Two electrons in a prolate quantum dot

Two electrons in a trap with frequencies 2, 2 and 1 have the relative Hamiltonian H = p² + ¼[4(x² + y²) + z²] + λ/r on ℝ³, in oscillator units, with λ = 9. E₁ ≤ E₂ ≤ … are its singlet levels that are odd in z, with angular momentum 3 about that axis.

Bounds, including ρ, are rounded outwards (lower ones down, upper ones up). Gaps come from the printed numbers.

At λ = 0, the levels (i + ½) + 2(j + 1), with i odd and j = 3, 5, …, begin with 9.5 at (1, 3), 11.5 at (3, 3), 13.5 at (1, 5), 13.5 at (5, 3), 15.5 at (3, 5), 15.5 at (7, 3) and 17.5 at (1, 7). The tangent 9/r ≥ 13.5/3.05 − 4.5r²/3.05³ takes 0.6344 off each squared trap frequency, leaving modes 0.6046 and 1.8346. So E₁ ≥ 12.671 from 4.4262 + 1.5 × 0.6046 + 4 × 1.8346 and E₂ ≥ 13.880 from 4.4262 + 3.5 × 0.6046 + 4 × 1.8346.

Trial functions are rᵏ Y(l, m = 3) exp(−0.35r²), with θ the angle from the z axis and |l| ≤ k ≤ D. H sends rᵏ to [l(l + 1) − k(k + 1)]rᵏ⁻² + λrᵏ⁻¹ + (1.4k + 2.1)rᵏ + (0.51 − 0.75 cos²θ)rᵏ⁺², and between l = 4, 6 and 8, cos²θ has diagonal 3/11, 13/33, 25/57 and couplings √(48/1573) and √(88/1989).

Levels rise with λ, and if Eₙ₊₁ ≥ ρ, a state with mean η < ρ and variance σ² proves Eₙ ≥ η − σ²/(ρ − η). So start from E₇ ≥ 17.5, and raise λ while the Ritz value of E₆ (D = 28) stays under that.
λ | Ritz values just below η | η − σ²/(ρ − η) | from here on
6 | 13.50, 15.29, 15.70, 17.14 | 17.4034 − (3.0×10⁻⁷)/(17.5 − 17.4034) | E₆ ≥ 17.403
6.75 | 12.11, 13.74, 15.51, 15.96 | 17.3374 − (1.6×10⁻⁶)/(17.403 − 17.3374) | E₅ ≥ 17.337
9 | 12.92, 14.46, 16.16 | 16.7272 − (6.9×10⁻⁹)/(17.337 − 16.7272) | E₄ ≥ 16.727

At λ = 9, take ρ = 16.727. On the lowest three Ritz vectors, each negative eigenvalue μ of H − ρ against (H − ρ)² gives one of Lehmann's lower bounds ρ + 1/μ, from E₃ down. E₁'s gap is relative to its Coulomb shift 3.42.
D | functions | E₃ | E₂ | E₁ | σ² for E₁ | gap | time
6 | 4 | [13.83, 17.62] | [12.74, 15.54] | ≤ 13.064 | 0.55 | – | 6 ms
8 | 9 | [14.25, 16.93] | [12.89, 14.77] | ≤ 12.946 | 0.16 | – | 10 ms
12 | 25 | [14.89, 16.29] | [14.31, 14.48] | [12.9170, 12.9189] | 0.0045 | 0.056% | 20 ms
16 | 49 | [16.080, 16.161] | [14.4612, 14.4624] | [12.918411, 12.918424] | 4.6×10⁻⁵ | 0.00038% | 30 ms
24 | 121 | [16.156084, 16.156100] | [14.462148249, 14.462148311] | [12.918420703, 12.918420704] | 1.1×10⁻⁹ | 2.9×10⁻⁸% | 80 ms
For E₁ alone, ρ = 13.880 would have served too. E₁'s trial state has weights 0.7158, 0.2385, 0.0404, 0.0048, 0.0004 in l = 4, 6, 8, 10, 12, and under 0.0001 in each other l.